A few dressed operators in place of all of T1 and T2: three Al–Cl σ bonds and two lone pairs of aluminium trichloride with the three bonds at Al in one plane

Aluminium trichloride (AlCl₃, SMILES Cl[Al](Cl)Cl, with its heavy atoms numbered from the left), with the three bonds at Al in one plane. It lies in the xz plane. Bond lengths in Å: Cl1–Al, Al–Cl3, Al–Cl4 2.03. We keep 10 electrons in 8 delocalized RHF/6-31G orbitals, named by their main parts, and freeze the other 54. Filled in the mean field: 1 = σ(Cl1–Al) + σ(Al–Cl3) + σ(Al–Cl4), 2 = σ(Al–Cl3) − σ(Al–Cl4), 3 = σ(Cl1–Al) − σ(Al–Cl3) − σ(Al–Cl4), 4 = py(Cl1), 5 = p(Cl1). Empty: 6 = σ*(Cl1–Al) − σ*(Al–Cl3) − σ*(Al–Cl4), 7 = σ*(Cl1–Al) − σ*(Al–Cl3) + σ*(Al–Cl4), 8 = σ*(Cl1–Al) + σ*(Al–Cl3).

H = Σ h_pq E_pq + ½ Σ (pq|rs)(E_pq E_rs − δ_qr E_ps), where E_pq = a_p†a_q + b_p†b_q, and a and b annihilate up and down electrons. Our bounds are for this finite model, defined by these rounded integrals, with h_pq = h_qp, (pq|rs) = (qp|rs) = (rs|pq) and all others zero. Repulsion integrals under 15 were replaced by their mean field. All energies are in millihartree.
h11 = −3505, h22 = −3081, h33 = −3756, h44 = −3463, h55 = −3475, h66 = −2648, h77 = −2355, h88 = −2414, h13 = −472, h16 = 1, h18 = −79, h25 = 58, h27 = 64, h36 = −278, h37 = −116, h38 = −184, h57 = 135, h58 = −83, h67 = −159, h68 = −276
(11|11) = 352, (11|22) = 349, (11|33) = 349, (11|44) = 268, (11|55) = 269, (11|66) = 317, (11|77) = 299, (11|88) = 299, (22|22) = 415, (22|33) = 288, (22|44) = 180, (22|55) = 184, (22|66) = 309, (22|77) = 297, (22|88) = 287, (33|33) = 419, (33|44) = 369, (33|55) = 370, (33|66) = 309, (33|77) = 286, (33|88) = 297, (44|44) = 501, (44|55) = 449, (44|66) = 250, (44|77) = 233, (44|88) = 246, (55|55) = 507, (55|66) = 249, (55|77) = 239, (55|88) = 247, (66|66) = 305, (66|77) = 283, (66|88) = 283, (77|77) = 285, (77|88) = 259, (88|88) = 285
(12|12) = 127, (13|13) = 127, (14|14) = 18, (15|15) = 18, (16|16) = 40, (17|17) = 23, (18|18) = 23, (23|23) = 65, (26|26) = 39, (27|27) = 29, (28|28) = 18, (34|34) = 38, (35|35) = 39, (36|36) = 39, (37|37) = 18, (38|38) = 29, (45|45) = 27, (57|57) = 17, (67|67) = 53, (68|68) = 53
(22|13) = −88, (22|25) = 21, (22|27) = 23, (22|36) = −42, (22|57) = 19, (22|67) = −22, (22|68) = −39, (33|13) = 90, (33|16) = 15, (33|36) = 43, (33|37) = 15, (33|38) = 26, (33|57) = −15, (33|67) = 23, (33|68) = 40, (44|13) = 130, (44|16) = 17, (44|18) = 20, (44|25) = −25, (44|27) = −18, (44|36) = 69, (44|37) = 25, (44|38) = 43, (44|57) = −44, (44|58) = 26, (44|67) = 40, (44|68) = 69, (55|13) = 129, (55|16) = 20, (55|18) = 20, (55|25) = −29, (55|27) = −17, (55|36) = 69, (55|37) = 26, (55|38) = 45, (55|57) = −54, (55|58) = 31, (55|67) = 39, (55|68) = 68
(12|23) = −88, (12|26) = 52, (12|27) = −15, (12|28) = −26, (12|35) = −22, (12|37) = −26, (12|38) = 15, (12|67) = 63, (12|68) = −36, (13|25) = −23, (13|27) = −25, (13|36) = 53, (13|37) = 15, (13|38) = 26, (13|57) = −21, (13|67) = 36, (13|68) = 62, (14|34) = 26, (15|35) = 24, (16|27) = 25, (16|28) = −15, (16|38) = 25, (17|26) = 19, (18|36) = 19, (23|26) = −42, (23|28) = 18, (23|37) = 18, (23|67) = −39, (23|68) = 22, (26|28) = −15, (26|37) = −15, (26|67) = 20, (27|67) = −16, (28|68) = 16, (35|67) = −16, (36|38) = 15, (36|57) = −16, (36|68) = 21, (37|68) = 17, (38|67) = 17

Can we bound the energy E of the lowest singlet to within 0.3 with a few well-chosen sums of cubic operators? The variational 2-RDM (two-electron reduced density matrix) lower bound, or bootstrap, is a semidefinite program. Its unknowns are the one- and two-body moments (expectation values), and it minimizes ⟨H⟩ under conditions that the true state meets. The moments that it finds, the minimizer, need not be those of any state. They can be taken real, and averaged over spin rotations and the changes of orbitals' signs that leave H unchanged. We start with the sum rules ⟨N⟩ = 10, ⟨E_pq N⟩ = 10⟨E_pq⟩ and ⟨S²⟩ = 0, and with ⟨O†O⟩ ≥ 0 for every O that removes two electrons (the P condition), adds two (Q) or moves one (G). The three-index conditions T1 and T2 are large, so we impose them only on a few chosen operators, such as eigenvectors of their matrices at the current minimizer. Each can give a separate inequality, or a row of a small matrix, which covers their combinations too. At each step we try further conditions, shortlist them by their results, and from that list keep the cheapest that meets the target, or else the cheapest that gains at least two thirds as much as the best.

For orbital 1, say, α1 = a1†a1, β1 = b1†b1, α1′ = 1 − α1, n1 = E11, m1 = 2 − n1, S1 is its spin, and z1 and d1 project on zero and double occupation. A configuration lists the number of electrons in each orbital. The upper bound comes from a truncated configuration-interaction (CI) trial state, here multireference CISD (up to two electrons moved from 22222000, 11222110 or 12122101), at −20993.839. Its main configurations, with their weights rounded down, are 22222000 99.3%, 11222110 0.07%, 12122101 0.07%, 20222200 0.06%, 22022200 0.06%, 22121110 0.05%. We build several such states with the help of full CI, which is affordable here, and pick one with a small error. Full CI also guides the search, by showing how much is left to gain. Numbers are computed in floating point unless they are called proved. Proved bounds are rounded outwards. Unproved energies and gains can be off by 1 in their last digit, as we round them so that they add up. Working uses the printed numbers, an expectation value given without working uses the unrounded moments, and a 0 may be a small number rounded.

Step 1. P, Q and G give −20996.707, which leaves a gap of 2.868. We show a few of the moments, rounded, in units of 10⁻⁴. We mostly pick ones that differ a lot from the trial state's, or that a test below depends on.
moment | meaning | trial state | minimizer
z1 | orbital 1 empty | 8 | 16
z2 | orbital 2 empty | 12 | 20
m2n8 | holes in orbital 2 times electrons in orbital 8 | 10 | 61
m3n8 | holes in orbital 3 times electrons in orbital 8 | 22 | 80
n7n8 | electrons in orbital 7 times electrons in orbital 8 | 0 | 65
E83² | a pair from orbital 3 to orbital 8 | −322 | −593
E61E72 | electrons from orbital 1 to orbital 6 and from orbital 2 to orbital 7 | −369 | −501
Against the trial state, the minimizer changes the terms of H that move no electrons by +3.59. Among the others, it saves most on moving two electrons from orbitals 1 and 2 to orbitals 6 and 7 (−0.90), then a pair from orbital 3 to orbital 8 (−0.79), then two electrons from orbital 3 and p(Cl1) to orbitals 6 and 7 (−0.75).
With K = n6 + n7 + n8 electrons excited, ⟨K(K − 1)⟩/⟨K⟩ would be 1 for double excitations alone. It is 1.00 in the trial state and 2.88 in the minimizer, whose excitations come in larger bunches.

Erdahl's T1 condition is ⟨O†O + OO†⟩ ≥ 0 for any sum O of products of three annihilators. The three-body terms cancel. T2 is like T1, but for products of a creator followed by two annihilators.
We count one eigenvector for each spin multiplet, and mark the quartets with a star. T1's lowest eigenvalues are −20, −20, −18, −18, −14, −13, −12, −11, −9.6, −8.4. T2's lowest eigenvalues are −32, −31, −30, −29, −28, −27, −26, −25, −25, −24. The lowest eigenvector of T2 begins 0.24 a7†a8b6 + 0.24 a8†a7b6 + 0.24 b3†b6b3 + 0.18 b1†b6b3 + 0.16 a3†b6a1. These terms carry 23% of its weight, and on their own give ⟨O†O + OO†⟩ = 576, so the small terms are what makes it negative.

To find the numbered tests, we scan thousands of simple three-index inequalities at the minimizer, and pick a few that it breaks, favouring short ones with a large estimated gain.

(1) This tests the spins and occupations of orbitals 1, 2 and 6 with the T2 operators u = b1†a1a6 and v = b2†a2a6, writing (u,v) for ⟨u†v + vu†⟩.
(u,u) = ⟨α1β1′α6 + α1′β1α6′⟩ = ⟨½ m1 − z1 + ⅔ S1·S6⟩ = ½(47) − 16 + ⅔(−9) = 1.5
(v,v) = ⟨α2β2′α6 + α2′β2α6′⟩ = ⟨½ m2 − z2 + ⅔ S2·S6⟩ = ½(51) − 20 + ⅔(−3) = 3.5
(u,v) = ⟨−a1†b2†b1a2⟩ = ⟨⅔ S1·S2⟩ = ⅔(−6) = −4
For O = u + v, (O,O) = 1.5 + 3.5 + 2(−4) = −3, which is impossible. The trial state gives 4.6.

T2′ extends T2 by letting each of its two squares add its own single annihilators, on any of the same orbitals, to O. Three sets in braces give the orbitals for each of O's three factors. Hastings's perturbative operators are [T, a_p] for empty p and [T†, a_p] for filled p, where T = ½ Σ (pi|qj) E_pi E_qj/(ε_i + ε_j − ε_p − ε_q), over filled i, j and empty p, q, has the double excitations of first-order perturbation theory, and ε is the diagonal of the Fock matrix.
A condition's cost is its number of Lagrange multipliers: one for an equation or inequality, and r(r + 1)/2 for each spin block with r rows, which makes 6304 for P, Q and G. Its gain is the rise in the bound when we add it and solve again.
To search for good orbitals for a type of condition, we estimate the gains of many choices, solve with up to three of the most promising, and list the best. Other candidates may just take the orbitals of a numbered test. In all we solve with 13 conditions, and list 12.
condition | cost | gain
lowest T1 eigenvector | 1 | 0.596
lowest T2 eigenvector | 1 | 0.631
(1) with any coefficients | 3 | 0.032
8 lowest T1 eigenvectors as separate inequalities | 8 | 0.753
8 lowest T2 eigenvectors as separate inequalities | 8 | 0.807
16 lowest T1 eigenvectors as separate inequalities | 16 | 0.777
16 lowest T2 eigenvectors as separate inequalities | 16 | 0.815
8 lowest T1 eigenvectors as one matrix | 36 | 0.786
8 lowest T2 eigenvectors as one matrix | 36 | 0.871
T2 on {6,7,8}†{8}{1,2,3} | 216 | 0.081
T2′ on the perturbative operators | 276 | 1.187
T2′ on the commutators [H, a_p] | 300 | 0.033
We keep the 8 lowest T2 eigenvectors as separate inequalities, and the gap falls to 2.061.

Step 2.
moment | meaning | trial state | minimizer
m1m2 | holes in orbital 1 times holes in orbital 2 | 11 | 23
n6n7 | electrons in orbital 6 times electrons in orbital 7 | 17 | 39
n7n8 | electrons in orbital 7 times electrons in orbital 8 | 0 | 20
E21² | a pair from orbital 1 to orbital 2 | 18 | 22
E63E75 | electrons from orbital 3 to orbital 6 and from p(Cl1) to orbital 7 | 466 | 599
⟨K(K − 1)⟩/⟨K⟩ is 1.86, against 1.00 in the trial state.

T1's lowest eigenvalues are −7.5, −6.9, −6.2, −5.6, −5.3, −5.1, −5.0, −4.5, −4.3, −4.0. T2's lowest eigenvalues are −11, −10, −9.8, −9.6, −9.5, −9.4, −9.1, −8.8, −8.6, −8.5. The lowest eigenvector of T2 begins 0.39 a7†b6a6 + 0.24 b5†b7b5 + 0.23 a8†b7a6 − 0.22 a7†a8b6 − 0.21 a2†b7a2. These terms carry 36% of its weight, and on their own give ⟨O†O + OO†⟩ = 14.

(2) This tests the amplitude for moving a pair from orbital 1 to orbital 2 with the T2 operators u = b1†a2a6, v = b2†a1a6 and w = b8†a6a8.
(u,u) = ⟨β1′α2α6 + β1α2′α6′⟩ = ⟨½ m2 − ¼ m1m2 + ¼ m1n6 − ¼ m2n6 + ⅓ S1·S2 + ⅓ S1·S6 + ⅓ S2·S6⟩ = ½(43) − ¼(23) + ¼(50) − ¼(57) + ⅓(−5) + ⅓(−8) + ⅓(−2) = 9
(v,v) = ⟨α1β2′α6 + α1′β2α6′⟩ = ⟨½ m1 − ¼ m1m2 − ¼ m1n6 + ¼ m2n6 + ⅓ S1·S2 + ⅓ S1·S6 + ⅓ S2·S6⟩ = ½(39) − ¼(23) − ¼(50) + ¼(57) + ⅓(−5) + ⅓(−8) + ⅓(−2) = 10.5
(w,w) = ⟨α6α8β8′ + α6′α8′β8⟩ = ⟨½ n8 − d8 + ⅔ S6·S8⟩ = ½(35) − 12 + ⅔(−6) = 1.5
(u,v) = ⟨−a2†b2†b1a1⟩ = ⟨−½ E21²⟩ = −½(22) = −11
(u,w) = ⟨a2†b8†b1a8⟩ = ⟨⅙ E21n8 + ⅓ E81E28⟩ = ⅙(−3) + ⅓(−2) ≈ −1.2
(v,w) = ⟨a8†b2†b8a1⟩ = ⟨⅙ E21n8 + ⅓ E81E28⟩ = ⅙(−3) + ⅓(−2) ≈ −1.2
For O = 3u + 3v + 2w, (O,O) = 9(9) + 9(10.5) + 4(1.5) + 18(−11) + 12(−1.2) + 12(−1.2) ≈ −45, which is impossible. The trial state gives 32. Mixing in 45/77 ≈ 58% of the trial state would repair it, so alone it can close at most that much of the gap.

We solve with 11 conditions, and list 10.
condition | cost | gain
lowest T1 eigenvector | 1 | 0.146
lowest T2 eigenvector | 1 | 0.245
(2) alone | 1 | 0.034
8 lowest T1 eigenvectors as separate inequalities | 8 | 0.391
8 lowest T2 eigenvectors as separate inequalities | 8 | 0.504
16 lowest T1 eigenvectors as separate inequalities | 16 | 0.422
8 lowest T1 eigenvectors as one matrix | 36 | 0.459
8 lowest T2 eigenvectors as one matrix | 36 | 0.599
8 lowest T2 eigenvectors in one matrix with those kept | 136 | 0.719
T1 on {1,2}{6,7,8}{6,7,8} | 192 | 0.066
We keep the 8 lowest T2 eigenvectors as separate inequalities, and the gap falls to 1.557.

Step 3. The unit is now 10⁻⁵.
moment | meaning | trial state | minimizer
m1n6 | holes in orbital 1 times electrons in orbital 6 | 403 | 533
m1n8 | holes in orbital 1 times electrons in orbital 8 | 162 | 323
m2n8 | holes in orbital 2 times electrons in orbital 8 | 100 | 274
n7n8 | electrons in orbital 7 times electrons in orbital 8 | 2 | 141
E83² | a pair from orbital 3 to orbital 8 | −3222 | −4338
⟨K(K − 1)⟩/⟨K⟩ is 1.80, against 1.00 in the trial state.

T1's lowest eigenvalues are −75, −63, −56, −55, −50, −48, −45, −42, −41, −37. T2's lowest eigenvalues are −102, −99, −94, −89, −85, −84, −79, −78, −76, −76. The lowest eigenvector of T2 begins 0.21 b2†b6b1 + 0.19 a2†b6a1 + 0.18 a6†a8b2 + 0.18 a8†b7a6 + 0.17 b1†b6b2. These terms carry 17% of its weight, and on their own give ⟨O†O + OO†⟩ = 34.

(3) This tests the amplitude for moving two electrons from orbitals 1 and 6 to orbitals 2 and 7 with the T1 operators u = a1a6a8, v = a2a7a8 and w = a3a6a8.
(u,u) = ⟨α1α6α8 + α1′α6′α8′⟩ = ⟨½ m1 − ¼ m1n6 − ¼ m1n8 + ¼ n6n8 + ⅓ S1·S6 + ⅓ S1·S8 + ⅓ S6·S8⟩ = 20
(v,v) = ⟨α2α7α8 + α2′α7′α8′⟩ = ⟨½ m2 − ¼ m2n7 − ¼ m2n8 + ¼ n7n8 + ⅓ S2·S7 + ⅓ S2·S8 + ⅓ S7·S8⟩ = 84
(w,w) = ⟨α3α6α8 + α3′α6′α8′⟩ = ⟨½ m3 − ¼ m3n6 − ¼ m3n8 + ¼ n6n8 + ⅓ S3·S6 + ⅓ S3·S8 + ⅓ S6·S8⟩ = 30
(u,v) = ⟨a2†a7†a6a1⟩ = ⟨⅙ E21E76 − ⅙ E71E26⟩ = −41
(u,w) = ⟨−a3†a1 + a3†a1α6 + a3†a1α8⟩ = ⟨−½ E31 + ⅙ E31n6 + ⅙ E31n8 − ⅙ E61E36 − ⅙ E81E38⟩ = −2
(v,w) = ⟨a2†a7†a6a3⟩ = ⟨⅙ E23E76 − ⅙ E73E26⟩ = 38
For O = 5u + 4v − 3w, (O,O) = 25(20) + 16(84) + 9(30) + 40(−41) − 30(−2) − 24(38) = −378, which is impossible. The trial state gives 257. So alone it can close at most 378/635 ≈ 60% of the gap.

Eigenvectors halfway to the trial state are taken at the mean of its moments and the minimizer's.
We solve with 13 conditions, and list 12.
condition | cost | gain
(3) alone | 1 | 0.006
8 lowest T1 eigenvectors as separate inequalities | 8 | 0.309
8 lowest T2 eigenvectors as separate inequalities | 8 | 0.387
8 lowest T1 eigenvectors as one matrix | 36 | 0.386
8 lowest T1 eigenvectors halfway to the trial state as one matrix | 36 | 0.460
8 lowest T2 eigenvectors as one matrix | 36 | 0.478
8 lowest T2 eigenvectors halfway to the trial state as one matrix | 36 | 0.593
T2 on {1,3}†{6}{1,3,8} | 99 | 0.028
16 lowest T1 eigenvectors as one matrix | 108 | 0.499
T2′ on the perturbative operators | 276 | 0.398
8 lowest T2 eigenvectors in one matrix with those kept | 300 | 0.661
T2′ on the commutators [H, a_p] | 300 | 0.000
We keep the 8 lowest T2 eigenvectors halfway to the trial state as one matrix, and the gap falls to 0.964.

Step 4.
moment | meaning | trial state | minimizer
n8 | electrons in orbital 8 | 241 | 357
m5n7 | holes in p(Cl1) times electrons in orbital 7 | 112 | 259
m5n8 | holes in p(Cl1) times electrons in orbital 8 | 1 | 109
n6n7 | electrons in orbital 6 times electrons in orbital 7 | 172 | 409
E63E75 | electrons from orbital 3 to orbital 6 and from p(Cl1) to orbital 7 | 4657 | 5630
Against the trial state, the minimizer changes the terms of H that move no electrons by +1.40. Among the others, it saves most on moving two electrons from orbital 3 and p(Cl1) to orbitals 6 and 7 (−0.31), then two electrons from orbitals 1 and 3 to orbitals 6 and 8 (−0.27), then a pair from orbital 3 to orbital 8 (−0.22).
⟨K(K − 1)⟩/⟨K⟩ is 1.70, against 1.00 in the trial state.

T1's lowest eigenvalues are −54, −51, −42, −40, −39, −35, −29, −27, −24, −23. T2's lowest eigenvalues are −90, −86, −81, −79, −75, −72, −71, −69, −66, −63. The lowest eigenvector of T2 begins 0.26 a7†b7a6 + 0.25 a7†b6a6 + 0.24 b3†b6b3 − 0.23 a8†b6a6 − 0.23 a2†b6a2. These terms carry 29% of its weight, and on their own give ⟨O†O + OO†⟩ = 62.

(4) This tests a diagonal element of T1 on orbitals 5, 7 and 8, with u = a5a7a8.
(u,u) = ⟨α5α7α8 + α5′α7′α8′⟩ = ⟨½ m5 − ¼ m5n7 − ¼ m5n8 + ¼ n7n8 + ⅓ S5·S7 + ⅓ S5·S8 + ⅓ S7·S8⟩ = ½(172) − ¼(259) − ¼(109) + ¼(102) + ⅓(−54) + ⅓(−7) + ⅓(−33) ≈ −11.8, which is impossible. The trial state gives 0.6.

condition | cost | gain
lowest T1 eigenvector | 1 | 0.063
T1 on {5}{7}{8} | 4 | 0.002
8 lowest T1 eigenvectors as separate inequalities | 8 | 0.120
8 lowest T2 eigenvectors as separate inequalities | 8 | 0.152
16 lowest T1 eigenvectors as separate inequalities | 16 | 0.123
16 lowest T2 eigenvectors as separate inequalities | 16 | 0.163
8 lowest T1 eigenvectors as one matrix | 36 | 0.140
8 lowest T2 eigenvectors as one matrix | 36 | 0.186
T2 on {1,3}†{6}{1,2,3} | 99 | 0.009
8 lowest T2 eigenvectors in one matrix with those kept | 528 | 0.356
We keep the 8 lowest T2 eigenvectors in one matrix with those kept, and the gap falls to 0.608.

Step 5. The unit is now 10⁻⁴.
moment | meaning | trial state | minimizer
m5 | holes in p(Cl1) | 9 | 12
m5n7 | holes in p(Cl1) times electrons in orbital 7 | 11 | 18
n6n7 | electrons in orbital 6 times electrons in orbital 7 | 17 | 26
E75² | a pair from p(Cl1) to orbital 7 | −232 | −301
E63E75 | electrons from orbital 3 to orbital 6 and from p(Cl1) to orbital 7 | 466 | 498
⟨K(K − 1)⟩/⟨K⟩ is 1.35, against 1.00 in the trial state.

T1's lowest eigenvalues are −2.4, −1.9, −1.9, −1.6, −1.5, −1.3, −1.2, −1.1, −0.9, −0.9*. T2's lowest eigenvalues are −3.5, −3.4, −3.2, −3.0, −2.9, −2.9, −2.7, −2.6, −2.5, −2.4.

condition | cost | gain
lowest T1 eigenvector | 1 | 0.026
8 lowest T1 eigenvectors as separate inequalities | 8 | 0.062
8 lowest T2 eigenvectors as separate inequalities | 8 | 0.096
8 lowest T1 eigenvectors halfway to the trial state as one matrix | 29 | 0.081
8 lowest T1 eigenvectors as one matrix | 36 | 0.076
8 lowest T2 eigenvectors as one matrix | 36 | 0.113
T2 on {1,2,3}†{6}{1,3} | 99 | 0.001
16 lowest T2 eigenvectors as one matrix | 121 | 0.134
8 lowest T2 eigenvectors in one matrix with those kept | 820 | 0.158
We keep the 8 lowest T2 eigenvectors as one matrix, and the gap falls to 0.495.

Step 6.
moment | meaning | trial state | minimizer
m5 | holes in p(Cl1) | 9 | 12
m5n7 | holes in p(Cl1) times electrons in orbital 7 | 11 | 16
n6n7 | electrons in orbital 6 times electrons in orbital 7 | 17 | 23
E75² | a pair from p(Cl1) to orbital 7 | −232 | −288
E63E75 | electrons from orbital 3 to orbital 6 and from p(Cl1) to orbital 7 | 466 | 495
⟨K(K − 1)⟩/⟨K⟩ is 1.22, against 1.00 in the trial state.

T1's lowest eigenvalues are −1.6, −1.2, −1.1, −1.0, −0.9, −0.8, −0.6*, −0.6, −0.6, −0.4. T2's lowest eigenvalues are −2.0, −1.9, −1.9, −1.8, −1.7, −1.6, −1.6, −1.5, −1.5, −1.4. The lowest eigenvector of T2 begins 0.25 b3†b6b3 − 0.19 b6†b8b3 − 0.17 b6†b8b1 − 0.17 a8†b7a6 + 0.16 a3†a6b3. These terms carry 18% of its weight, and on their own give ⟨O†O + OO†⟩ = 626.

condition | cost | gain
lowest T1 eigenvector | 1 | 0.016
lowest T2 eigenvector | 1 | 0.031
8 lowest T1 eigenvectors as separate inequalities | 8 | 0.030
8 lowest T2 eigenvectors as separate inequalities | 8 | 0.040
8 lowest T1 eigenvectors as one matrix | 29 | 0.034
8 lowest T1 eigenvectors halfway to the trial state as one matrix | 29 | 0.043
8 lowest T2 eigenvectors as one matrix | 36 | 0.049
8 lowest T2 eigenvectors in one matrix with those kept | 1176 | 0.129
We keep the 8 lowest T2 eigenvectors in one matrix with those kept, and the gap falls to 0.366.

We stop here, at our limit of six steps.

These six additions cost 1792, and fall short of the target. Leaving out each addition in turn would lose 0.000, 0.000, 0.000, 0.000, 0.000 and 0.129. For comparison, P, Q and G would leave 0.796 with all of T1 at a cost of 15792, or 0.056 with all of T2′ at a cost of 164856.

For the conditions that we kept, the Lagrange multipliers write H as a constant plus terms with nonnegative expectation values (a sum-of-squares certificate, too long to print). Rounding them and the trial state, checking in exact arithmetic and rounding the result outwards proves −20994.206 ≤ E ≤ −20993.838.
Evaluating the certificate in the trial state shows where the remaining gap is, rounded so as to add up: 0.010 in P, 0.023 in Q, 0.058 in G and 0.275 in step 6's addition. The other conditions have under 0.001 each. Full CI gives −20993.869, so 0.030 of the gap is the trial state's own error.